Lower bounds from smaller clusters, for t p d̄ K⁻

Four point charges move in continuous three-dimensional space, with H = Σ pᵢ²/2mᵢ + Σᵢ<ⱼ qᵢqⱼ/rᵢⱼ and ħ = 1. Particles 1 to 4 are t, d̄, p, K⁻, with charges +1, −1, +1, −1 and masses 26.58, 17.75, 8.88, 4.672 in muon masses, so that energies are in muonic hartree. Only Coulomb forces act, and nothing decays. E is the bottom of the spectrum, at zero total momentum. Labels such as 12 name groups of particles. Bound E by splitting H.

Bounds are rounded outwards (lower ones down, upper ones up), with the hydrogen molecules' inverse masses and each ν in the sums over pairs rounded down. Gaps, and percentages of them, come from the printed numbers.

If H is split into pieces, E is at least the sum of their ground energies. An attraction −g/r with kinetic energy νk²/2, where the momentum k is conjugate to the separation, has the ground energy −g²/(2ν). An isolated pair has ν = 1/mᵢ + 1/mⱼ:
attracting pairs | g | ν | energy alone
12 | 1 | 1/26.58 + 1/17.75 | −5.321
14 | 1 | 1/26.58 + 1/4.672 | −1.987
23 | 1 | 1/17.75 + 1/8.88 | −2.959
34 | 1 | 1/8.88 + 1/4.672 | −1.531

Drop the repulsions (13, 24) and divide each particle's kinetic energy equally among its attractions. Rounded down, the pairs get ν₁₂ = 0.04698; ν₁₄ = 0.1258; ν₂₃ = 0.08447; ν₃₄ = 0.1633, so E ≥ −½[1/0.04698 + 1/0.1258 + 1/0.08447 + 1/0.1633] ≥ −23.599. Better, particle 1 gives all to 12; 2 gives all to 12; 3 gives 0.97 to 23 and 0.03 to 34; 4 gives 0.51 to 14 and 0.49 to 34. Then ν₁₂ = 0.09396; ν₁₄ = 0.1091; ν₂₃ = 0.1092; ν₃₄ = 0.1082, and E ≥ −½[1/0.09396 + 1/0.1091 + 1/0.1092 + 1/0.1082] ≥ −19.105.

At zero total momentum p₁ can be eliminated, and any combination Σcₙpₙ with cⱼ − cᵢ = 1 (and c₁ = 0) is conjugate to the separation of i and j. A semidefinite program picks
k₁₂ = p₂ + 0.576p₃ + 0.362p₄, ν₁₂ = 0.0871
k₁₄ = 0.103p₂ + 0.239p₃ + p₄, ν₁₄ = 0.1633
k₂₃ = −0.187p₂ + 0.813p₃ + 0.21p₄, ν₂₃ = 0.1314
k₃₄ = −0.05p₂ − 0.372p₃ + 0.628p₄, ν₃₄ = 0.1799
To three decimals, Σνk² is 0.094p₂² + 0.15p₃² + 0.251p₄² + 0.075p₂·p₃ + 0.075p₂·p₄ + 0.075p₃·p₄, and twice the kinetic energy is 0.094p₂² + 0.15p₃² + 0.252p₄² + 0.075p₂·p₃ + 0.075p₂·p₄ + 0.075p₃·p₄. Unrounded, the latter minus the former is positive semidefinite. So E ≥ −½[1/0.0871 + 1/0.1633 + 1/0.1314 + 1/0.1799] ≥ −15.387.

A triple can also keep part of a repulsion. Each takes a positive part of the kinetic form, which fixes its three ν (rounded here, with their shares of the isolated values; the rest of each is spent in triples that lack that pair). Its energy is at least inf (hφ)/φ for its Hamiltonian h and any φ > 0 (Barta). Here log φ is a polynomial of 255 terms in compactified distances, and Bernstein expansions verify the infimum. With optimized shares:
124: potential −0.45/r₁₂ − 0.74/r₁₄ + 0.7/r₂₄, with ν₁₂ = 0.04205 (45%), ν₁₄ = 0.11178 (44%), ν₂₄ = 0.04387 (16%). Its pair 14 alone would have −2.449, and the triple is above −2.4781.
123: potential −0.55/r₁₂ − 0.75/r₂₃ + 0.76/r₁₃, with ν₁₂ = 0.05167 (55%), ν₂₃ = 0.09581 (57%), ν₁₃ = 0.02507 (17%). Its pair 23 alone would have −2.935, and the triple is above −2.9660.
234: potential −0.25/r₂₃ − 0.52/r₃₄ + 0.3/r₂₄, with ν₂₃ = 0.06365 (38%), ν₃₄ = 0.14818 (45%), ν₂₄ = 0.02537 (9.4%). Its pair 34 alone would have −0.9124, and the triple is above −0.9191.
134: potential −0.26/r₁₄ − 0.48/r₃₄ + 0.24/r₁₃, with ν₁₄ = 0.1076 (43%), ν₃₄ = 0.1547 (47%), ν₁₃ = 0.0058 (3.9%). Its pair 34 alone would have −0.7447, and the triple is above −0.8236.
So E ≥ −2.4781 − 2.9660 − 0.9191 − 0.8236 ≥ −7.187.

Alternatively, keep all six forces. At each distance R of its nuclei, a hydrogen molecule's electrons lie above the clamped curve W(R), which includes 1/R and is bounded below separately. Let −ε(s) be the resulting lower bound on the nuclear motion sk²/2 + W, so that ε(0) = 1.1746. Let 2 and 4 play the molecule's electrons, with an inverse mass of at least a = 0.05633, and keep only the relative motion of 1 and 3, whose inverse masses, rounded down, add up to ν = 0.15022. Scaling gives s = ν/a ≥ 2.6, and E ≥ −ε/a = −1.0118/0.05633 ≥ −17.963. Better, give a share θ of the whole potential to this molecule, with a = 0.05633, and the rest to a second, of opposite charges, in which 1 and 3 play the electrons, with inverse mass b = 0.03762. What is left lets the nuclei vibrate with s = (0.15022 − 2b)/a ≥ 1.3 and (0.27033 − 2a)/b ≥ 4.1. So E ≥ −1.0118θ²/a − 1.0118(1 − θ)²/b, whose maximum, near θ = 0.600, is at least −10.770. The value ε = 1.0118 isn't set by the well, but is all that is proved about W beyond R = 170.

From above, the separately calculated fragments 12 + 34 give E ≤ −6.852, which 200 correlated Gaussians don't improve. Relative to that energy:
pieces | E ≥ | gap | seconds
pairs, equal shares | −23.599 | 244% | –
pairs, tuned shares | −19.105 | 179% | –
pairs, mixed momenta | −15.387 | 125% | 0.06
triples | −7.187 | 4.9% | 110
one hydrogen molecule | −17.963 | 162% | –
two hydrogen molecules | −10.770 | 57% | –
Thus −7.187 ≤ E ≤ −6.852, from the row for triples. Triples close 96% of the gap that pairs leave.

The rest is uncertified. The triples' own trial energies add up to −7.118, so up to about 21% of their gap comes from bounding them, and the rest from the splitting. With the repulsions dropped, the best triples would give about −15.0. The last column is the loss, relative to |E|, of the best splitting without that triple and its copies.
triple | loss without it
124 | 20%
123 | 33%
234 | 8.0%
134 | 7.0%